A Lovász matrix for the Majorana–Hubbard model on a tree of six sites

The γᵢ are Hermitian, with γᵢγⱼ + γⱼγᵢ = 2δᵢⱼ, and act on 8 states, of both fermion parities. A string is a Hermitian product such as iγ₁γ₂, and squares to 1. Enclose the lowest eigenvalue E₀ of
  (a) H = −iγ₁γ₂ + 3iγ₂γ₃ + 2iγ₃γ₄ + 2iγ₄γ₅ + 2iγ₄γ₆ + 2γ₂γ₃γ₄γ₅
  (b) H = −iγ₁γ₂ + iγ₂γ₃ + iγ₃γ₄ + iγ₄γ₅ + iγ₄γ₆ + γ₂γ₃γ₄γ₆

Bounds are rounded outwards (lower ones down, upper ones up). Percentages come from the rounded numbers as printed.

(a) These terms anticommute:
  iγ₁γ₂ with iγ₂γ₃, γ₂γ₃γ₄γ₅
  iγ₂γ₃ with iγ₃γ₄
  iγ₃γ₄ with iγ₄γ₅, iγ₄γ₆
  iγ₄γ₅ with iγ₄γ₆
  iγ₄γ₆ with γ₂γ₃γ₄γ₅
On any set of mutually anticommuting strings P, Σ⟨P⟩² ≤ 1, because the operator Σ⟨P⟩P has the mean Σ⟨P⟩² and squares to that same number. These inequalities can be added with weights. The weighted sets
  3 × {iγ₁γ₂, iγ₂γ₃}
  3 × {iγ₂γ₃, iγ₃γ₄}
  1 × {iγ₁γ₂, γ₂γ₃γ₄γ₅}
  5 × {iγ₃γ₄, iγ₄γ₅, iγ₄γ₆}
  3 × {iγ₄γ₆, γ₂γ₃γ₄γ₅}
add up to 4⟨iγ₁γ₂⟩² + 6⟨iγ₂γ₃⟩² + 8⟨iγ₃γ₄⟩² + 5⟨iγ₄γ₅⟩² + 8⟨iγ₄γ₆⟩² + 4⟨γ₂γ₃γ₄γ₅⟩² ≤ 15. By Cauchy–Schwarz, with each squared coupling divided by its coefficient in that sum,
  ⟨H⟩² ≤ 15·(1/4 + 9/6 + 4/8 + 4/5 + 4/8 + 4/4) = 273/4,
so E₀ ≥ −√273/2 ≥ −8.2614.

The strings iγ₂γ₃, iγ₁γ₂, γ₂γ₃γ₄γ₅, iγ₄γ₆, iγ₃γ₄ form an odd cycle in which only neighbours anticommute, so such sets need not be optimal. Write H = Σ hₖPₖ, in the order of H's terms. For a real symmetric N ⪰ 0, the operator Σ NₖₗPₖPₗ is a sum of squares, and the entries of anticommuting pairs drop out of it. With Nₖₗ = −2hₖhₗ for commuting pairs, take N =
  [4, −4, 4, 4, 4, −2]
  [−4, 26, 1, −12, −12, −12]
  [4, 1, 6, 5, 2, −8]
  [4, −12, 5, 18, 6, −8]
  [4, −12, 2, 6, 7, 4]
  [−2, −12, −8, −8, 4, 22]
It is positive semidefinite, since
  xᵀNx = (2x₁ − 2x₂ + 2x₃ + 2x₄ + 2x₅ − x₆)² + (1/2)(5x₂ + 2x₃ + x₄ − 2x₅ − 6x₆)² + (−3x₂ + 3x₄ + x₅)² + (1/2)(x₂ − 3x₄ + 2x₆)² + x₆².
All cross terms cancel in 2H² + Σ NₖₗPₖPₗ = 2·26 + 83. So H² ≤ 135/2 and E₀ ≥ −3√30/2 ≥ −8.2159.

For an upper bound, start from the uniform mixture with iγ₂γ₃ = iγ₄γ₅ = −1. With c = cos θ and s = sin θ, U = exp(iθG/2) has U†PU = cP + i·sPG if P anticommutes with G. Apply U in turn for
  G = γ₂γ₃γ₅γ₆, c₁ = 15/17, s₁ = 8/17
  G = iγ₂γ₄, c₂ = 24/25, s₂ = −7/25
  G = iγ₁γ₃, c₃ = 40/41, s₃ = −9/41
Only products of the fixed strings have nonzero means in the starting state, so ⟨iγ₁γ₂⟩ = −c₂s₃ = 216/1025, ⟨iγ₂γ₃⟩ = −c₂c₃ = −192/205, ⟨iγ₃γ₄⟩ = s₂c₃ = −56/205, ⟨iγ₄γ₅⟩ = −c₁c₂ = −72/85, ⟨iγ₄γ₆⟩ = −s₁c₂ = −192/425, ⟨γ₂γ₃γ₄γ₅⟩ = −c₁c₃ = −600/697. This gives ⟨H⟩ = −216/1025 + 3·(−192/205) + 2·(−56/205) + 2·(−72/85) + 2·(−192/425) + 2·(−600/697) ≤ −7.8861.

Hence −8.2159 ≤ E₀ ≤ −7.8861, a gap of 4.2% of the trial energy's depth below the spectrum's mean (at 0). Numerically (uncertified) E₀ ≈ −7.9382, so the lower bound has 84% of the slack.

(b) These terms anticommute:
  iγ₁γ₂ with iγ₂γ₃, γ₂γ₃γ₄γ₆
  iγ₂γ₃ with iγ₃γ₄
  iγ₃γ₄ with iγ₄γ₅, iγ₄γ₆
  iγ₄γ₅ with iγ₄γ₆, γ₂γ₃γ₄γ₆
The weighted sets
  3 × {iγ₁γ₂, iγ₂γ₃}
  1 × {iγ₂γ₃, iγ₃γ₄}
  5 × {iγ₃γ₄, iγ₄γ₅, iγ₄γ₆}
  3 × {iγ₁γ₂, γ₂γ₃γ₄γ₆}
  1 × {iγ₄γ₅, γ₂γ₃γ₄γ₆}
add up to 6⟨iγ₁γ₂⟩² + 4⟨iγ₂γ₃⟩² + 6⟨iγ₃γ₄⟩² + 6⟨iγ₄γ₅⟩² + 5⟨iγ₄γ₆⟩² + 4⟨γ₂γ₃γ₄γ₆⟩² ≤ 13. By Cauchy–Schwarz,
  ⟨H⟩² ≤ 13·(1/6 + 1/4 + 1/6 + 1/6 + 1/5 + 1/4) = 78/5,
so E₀ ≥ −3.9497.

The strings iγ₂γ₃, iγ₁γ₂, γ₂γ₃γ₄γ₆, iγ₄γ₅, iγ₃γ₄ form an odd cycle in which only neighbours anticommute, so such sets need not be optimal. With Nₖₗ = −5hₖhₗ for commuting pairs, take N =
  [6, −3, 5, 5, 5, −3]
  [−3, 11, −1, −5, −5, −5]
  [5, −1, 5, 4, 5, −5]
  [5, −5, 4, 5, 5, −1]
  [5, −5, 5, 5, 9, −5]
  [−3, −5, −5, −1, −5, 11]
It is positive semidefinite, since
  xᵀNx = (1/5)(5x₁ − x₂ + 5x₃ + 4x₄ + 5x₅ − 5x₆)² + (1/4)(−4x₂ + x₄ + 4x₅)² + (x₁ − 2x₂ + x₄ + 2x₆)² + (1/2)(−2x₂ + x₄ + 2x₆)² + (1/20)(−4x₂ + x₄)².
All cross terms cancel in 5H² + Σ NₖₗPₖPₗ = 5·6 + 47. So H² ≤ 77/5 and E₀ ≥ −3.9243.

For an upper bound, start from the uniform mixture with iγ₁γ₂ = 1, iγ₄γ₆ = −1. Apply U in turn for
  G = iγ₁γ₃, c₁ = 3/5, s₁ = 4/5
  G = iγ₃γ₆, c₂ = 15/17, s₂ = 8/17
  G = iγ₅γ₆, c₃ = 15/17, s₃ = −8/17
Then ⟨iγ₁γ₂⟩ = c₁ = 3/5, ⟨iγ₂γ₃⟩ = −s₁c₂ = −12/17, ⟨iγ₃γ₄⟩ = −s₂ = −8/17, ⟨iγ₄γ₅⟩ = c₂s₃ = −120/289, ⟨iγ₄γ₆⟩ = −c₂c₃ = −225/289, ⟨γ₂γ₃γ₄γ₆⟩ = −s₁c₃ = −12/17. This gives ⟨H⟩ = −3/5 − 12/17 − 8/17 − 120/289 − 225/289 − 12/17 = −5312/1445 ≤ −3.6761.

Hence −3.9243 ≤ E₀ ≤ −3.6761, a gap of 6.8% of the trial energy's depth below the spectrum's mean (at 0). Numerically E₀ ≈ −3.7229, so the lower bound has 81% of the slack.